The hyperfine ground state of an organic radical with 11 nuclei

A spin 1/2, S₁, has H = Σ A S₁·I (model values, MHz) with 2 × ¹⁹F (I = 1/2, A = 40), 4 × ¹⁴N (I = 1, A = 30), 4 × ¹⁴N (I = 1, A = 20) and 1 × ¹⁴N (I = 1, A = 10). Bound the lowest energy E₀.

Bounds are rounded outwards (lower ones down, upper ones up), term by term in the sums for δ. Errors come from the printed bounds.

E₀ is at least the sum of the minima of H's parts, and for spins a ≤ b a dot product lies between −a(b+1) and ab. Nucleus by nucleus, E₀ ≥ −2×40×(1/2)×(1/2 + 1) − 4×30×(1/2)×(1 + 1) − 4×20×(1/2)×(1 + 1) − 10×(1/2)×(1 + 1) = −270.

Call the groups' total spins S₂ to S₅. A star of bonds has no sign problem, so by Perron–Frobenius the ground state has each at its largest size, K = 2×1/2 = 1 for S₂, 4×1 = 4 for S₃, 4×1 = 4 for S₄ and 1 for S₅. Lieb–Mattis gives its total spin, S = |1 + 4 + 4 + 1 − 1/2| = 19/2. The collinear state gives E₀ ≤ −(1/2)×(40×1 + 30×4 + 20×4 + 10×1) = −125, and group by group E₀ ≥ −40×(1/2)×(1 + 1) − 30×(1/2)×(4 + 1) − 20×(1/2)×(4 + 1) − 10×(1/2)×(1 + 1) = −175.

Slice the couplings into nested layers, each with one coupling to a sum of spins S(…):
  10 S₁·S₂ ≥ −10×(1/2)×(1 + 1) = −10
  10 S₁·S(2,3) ≥ −10×(1/2)×(5 + 1) = −30
  10 S₁·S(2,3,4) ≥ −10×(1/2)×(9 + 1) = −50
  10 S₁·S(2,3,4,5) ≥ −10×(1/2)×(10 + 1) = −55
So E₀ ≥ −145.

For spin 1/2 and A > 0 the ground state has every group up and the central spin down, mixed with single flip-flops. Its energy is −ΣAK/2 − δ, where the secular equation reads δ = Σ A²K/(2ΣAK + 2δ − A). Here 2ΣAK = 500 and A²K = 40²×1 = 1600, 30²×4 = 3600, 20²×4 = 1600, 10²×1 = 100. The right side falls with δ, so upper and lower bounds alternate, starting from half the largest A:
  δ ≤ 20 gives δ ≥ 1600/500 + 3600/510 + 1600/520 + 100/530 ≥ 3.2 + 7.05 + 3.07 + 0.18 = 13.5
  δ ≥ 13.5 gives δ ≤ 1600/487 + 3600/497 + 1600/507 + 100/517 ≤ 3.29 + 7.25 + 3.16 + 0.2 = 13.9
  δ ≤ 13.9 gives δ ≥ 1600/487.8 + 3600/497.8 + 1600/507.8 + 100/517.8 ≥ 3.28 + 7.231 + 3.15 + 0.193 = 13.854
  δ ≥ 13.854 gives δ ≤ 1600/487.708 + 3600/497.708 + 1600/507.708 + 100/517.708 ≤ 3.281 + 7.234 + 3.152 + 0.194 = 13.861
So E₀ ≥ −(500/4 + 13.861) = −138.861, and E₀ ≤ −138.854.

From above, couple spins of sizes a and b to c (a ⊗ b → c), step by step. In a coupled state Sᵢ acts as gᵢS(X) (projection theorem), with g = 1 at first. Joining X to Y adds the energy G times the product S(X)·S(Y), where G = Σ A gᵢgⱼ over the bonds between them:
  Align S(2,3,4) to 9: g = 1/9 for spin 1 and 4/9 for spin 4.
  S₁ with S(2,3,4), 1/2 ⊗ 9 → 17/2: product (80.75 − 0.75 − 90)/2 = −5, G = 40×(1/9) + 30×(4/9) + 20×(4/9) = 80/3, energy −400/3; g scales by (0.75 − 5)/80.75 = −1/19 and 20/19.
  S(1,2,3,4) with S₅, 17/2 ⊗ 1 → 19/2: product (99.75 − 80.75 − 2)/2 = 8.5, G = 10×(−1/19) = −10/19, energy −85/19.
So E₀ ≤ −400/3 − 85/19 = −7855/57, with S = 19/2.

Diagonalizing 5 states certifies −138.8582 ≤ E₀ ≤ −138.8581 MHz. Measured from the upper end, and relative to the 13.8581 that it gains below the collinear state, the errors are 946% for nuclei, 261% for groups, 44% for layers, 0.021% for δ's lower bound on E₀ and 7.6% for the coupled state. At total Sᶻ = 19/2, ⟨Sᶻ⟩ ≈ −0.447 for S₁, 0.987 for S₂, 3.972 for S₃, 3.988 for S₄ and 0.999 for S₅, which add up to it apart from rounding.